Glauber dynamics of the Ising model with mixed couplings on the square–octagon lattice

Every site of the square–octagon lattice (each site has 2 square bonds and 1 linking bond) has a spin + or −. A configuration's weight has a factor 2 per square bond with equal spins and 1/4 per linking bond with equal spins. At rate 1 each site is redrawn given the rest. Bound the generator's least nonzero decay rate Δ, for all large periodic systems whose sides are multiples of 6 cells.

All bounds and ranges are rounded outwards (lower limits down, upper ones up). The percentage width comes from the printed bounds.

Dobrushin's bound. A one-site difference between two coupled copies heals at rate 1. It spreads to a neighbour no faster than its influence, the total variation by which it changes that neighbour's law. So Δ ≥ 1 − Σ influence. Throughout, outside neighbours are treated as independent, even if shared or adjacent, which only adds cases. A site's law, as one neighbour (the partner) changes, with one row for each value of its odds:
other neighbours | odds +:− without the partner | P(+) if the partner is +, − | influence
square bond:
square +, linking + | 1:2 | 1/2, 1/5 | 3/10
square +, linking − | 8:1 | 16/17, 4/5 | 12/85
square −, linking + | 1:8 | 1/5, 1/17 | 12/85
square −, linking − | 2:1 | 4/5, 1/2 | 3/10
linking bond:
square ++ | 4:1 | 1/2, 16/17 | 15/34
square +− | 1:1 | 1/5, 4/5 | 3/5
square −− | 1:4 | 1/17, 1/2 | 15/34
Here 1 − (2·0.3 + 1·3/5) is −1/5, so it fails.

Pairs. Minus the generator is a sum H of projectors hₓ = 1 − (conditional average over site x), which commute unless adjacent, so H² ≥ H + Σ{h,h′} over bonds. Also {h,h′} ≥ −c(h + h′), with c the two sites' maximal correlation given the rest. The largest distinct values:
bond | their odds without each other | joint weights | c²
square | 1:2, 1:2 | [[1,1], [1,4]] | 3²/(2·5·2·5) = 9/100
linking | 1:1, 1:1 | [[1,4], [4,1]] | 15²/(5·5·5·5) = 9/25
So the largest c on each bond equals the largest influence, and this gains nothing on Dobrushin.

Clusters. A semidefinite program shares the products in H² among the bonds and the connected sets of k sites, so that each set's Σb{h,h′} + Σah is ≥ 0 for every boundary. Then Δ ≥ 1 − Σa, summed over the sets that contain a site.
k | shapes | boundary cases | Δ ≥ (each a constant) | Δ ≥ (each a depends on the neighbours) | unknowns in the latter | seconds
2 | 2 | 16 | fails (≈ −0.20) | fails (≈ −0.033) | 14 | 0.02
3 | 2 | 60 | fails (≈ −0.066) | 0.0122 | 55 | 0.08
4 | 5 | 157 | 0.00679 | 0.0314 | 120 | 0.9
5 | 6 | 452 | 0.0192 | 0.0437 | 254 | 20
Without the positive products of non-neighbours, k = 5 gives 0.0124.

Upper bound. Δ ≤ ⟨H²⟩/⟨H⟩ for any test function. Take Σεₓuₓ, with u = 1, −1 on +, − and ε changing sign across linking bonds only. With dₓ = hₓuₓ, the ratio is 1 + 2Σ_bonds Re(ε*ε′)⟨dd′⟩/Σ_sites |ε|²⟨d²⟩. Each average lies between its extremes over all boundary conditions of a surrounding patch:
patch | ⟨d²⟩ | ⟨dd′⟩ square | ⟨dd′⟩ linking | Δ ≤
6 sites (0.01 s) | 0.386 to 0.681 | −0.151 to −0.068 | 0.178 to 0.338 | 0.539
10 sites (0.01 s) | 0.432 to 0.625 | −0.13 to −0.082 | 0.204 to 0.295 | 0.412
14 sites (0.02 s) | 0.457 to 0.601 | −0.128 to −0.086 | 0.229 to 0.285 | 0.333
20 sites (0.5 s) | 0.484 to 0.561 | −0.122 to −0.093 | 0.241 to 0.277 | 0.239
Per cell, the last is 1 + (−8·0.093 − 4·0.241)/(4·0.561). So 0.0437 ≤ Δ ≤ 0.239, a width of 82% of the upper bound.